Excited levels of a power-law potential, bounded by tangent power laws

In the continuum in three dimensions, H = −∇² + V(r) (ħ = 1, mass ½), with V(r) = r³. A level (n,ℓ) has n radial nodes and angular momentum ℓ. Bound (0,5), (1,4), (2,2), (3,1), (0,6), (2,3), (0,8), (0,12) and (8,1), with errors relative to each level's kinetic energy.

Bounds are rounded outwards (lower ones down, upper ones up). Errors and gaps come from the printed numbers.

Here V′ = 3r² is positive, and V″ = 6r. If V is a convex function of h(r), each tangent c + a h lies below V and bounds every level from below, by min–max. Concavity gives upper bounds. Any contact radius t is valid. The tables round the best t, and give the tangent's a and c, the level in the potential a h, and the bound that results. Errors are measured from the middle of the node count's intervals, in the last table.

For h = r², rV″ − V′ = 3r² is positive, so V is convex in h. Then a = 1.5t and c = −0.5t³. The oscillator gives E ≥ c + M√a, with M = 4n + 2ℓ + 3. This is best where t³V′ = 3t⁵ equals 0.5M².
level | M | t | a | c | level of a h | lower | error
(0,5) | 13 | 1.95 | 2.9250 | −3.707 | 22.233 | 18.52 | 3.5%
(1,4) | 15 | 2.1 | 3.150 | −4.63 | 26.62 | 21.9 | 8.4%
(2,2) | 15 | 2.1 | 3.150 | −4.63 | 26.62 | 21.9 | 12%
(3,1) | 17 | 2.2 | 3.300 | −5.32 | 30.88 | 25.5 | 12%
(0,6) | 15 | 2.1 | 3.1500 | −4.631 | 26.622 | 21.99 | 3.1%
(2,3) | 17 | 2.2 | 3.300 | −5.32 | 30.88 | 25.5 | 10%
(0,8) | 19 | 2.3 | 3.4500 | −6.084 | 35.291 | 29.20 | 2.5%
(0,12) | 27 | 2.6 | 3.9000 | −8.788 | 53.321 | 44.53 | 1.7%
(8,1) | 37 | 3 | 4.500 | −13.50 | 78.49 | 64.9 | 12%

For h = r⁴, rV″ − 3V′ = −3r² is negative, so V is concave in h. Then a = 0.75/t and c = 0.25t³. By scaling, E ≤ c + ε a^(1/3), where ε is a node-count bound for −∇² + r⁴.
level | ε | t | a | c | level of a h | upper | error
(0,5) | 23.941 | 1.98 | 0.37879 | 1.941 | 17.322 | 19.27 | 3.1%
(1,4) | 30.507 | 2.1 | 0.35714 | 2.315 | 21.644 | 23.96 | 6.5%
(2,2) | 31.615 | 2.1 | 0.3571 | 2.32 | 22.43 | 24.8 | 9.0%
(3,1) | 37.775 | 2.3 | 0.3261 | 3.04 | 26.00 | 29.1 | 9.5%
(0,6) | 28.816 | 2.1 | 0.35714 | 2.315 | 20.445 | 22.76 | 2.7%
(2,3) | 37.037 | 2.3 | 0.3261 | 3.04 | 25.49 | 28.6 | 8.5%
(0,8) | 39.192 | 2.3 | 0.32609 | 3.042 | 26.976 | 30.02 | 2.2%
(0,12) | 62.073 | 2.6 | 0.28846 | 4.394 | 41.014 | 45.41 | 1.5%
(8,1) | 106.84 | 3.1 | 0.2419 | 7.45 | 66.57 | 74.1 | 9.5%

A validated node count gives the true levels. They are shown with the gap between the best bounds above and the uncertified kinetic energy and mean radius:
level | E between | envelope gap | ⟨T⟩ | ⟨r⟩
(0,5) | 18.916 and 18.917 | 6.6% | 11.3 | 1.90
(1,4) | 23.065 and 23.066 | 15% | 13.8 | 1.92
(2,2) | 23.529 and 23.530 | 21% | 14.1 | 1.83
(3,1) | 27.525 and 27.526 | 22% | 16.5 | 1.88
(0,6) | 22.400 and 22.401 | 5.7% | 13.4 | 2.02
(2,3) | 27.208 and 27.209 | 19% | 16.3 | 1.95
(0,8) | 29.636 and 29.637 | 4.6% | 17.8 | 2.23
(0,12) | 44.992 and 44.994 | 3.3% | 27.0 | 2.58
(8,1) | 70.11 and 70.12 | 22% | 42.1 | 2.55

Of the eight steps between these levels in order of energy, the envelopes prove (0,5) < (0,6), (2,2) < (2,3), (3,1) < (0,8), (0,8) < (0,12) and (0,12) < (8,1). Convexity in r² itself (Baumgartner–Grosse–Martin) puts (2,2) above (1,4), (1,4) above (0,6) and (3,1) above (2,3), in fact by 0.46, 0.67 and 0.32.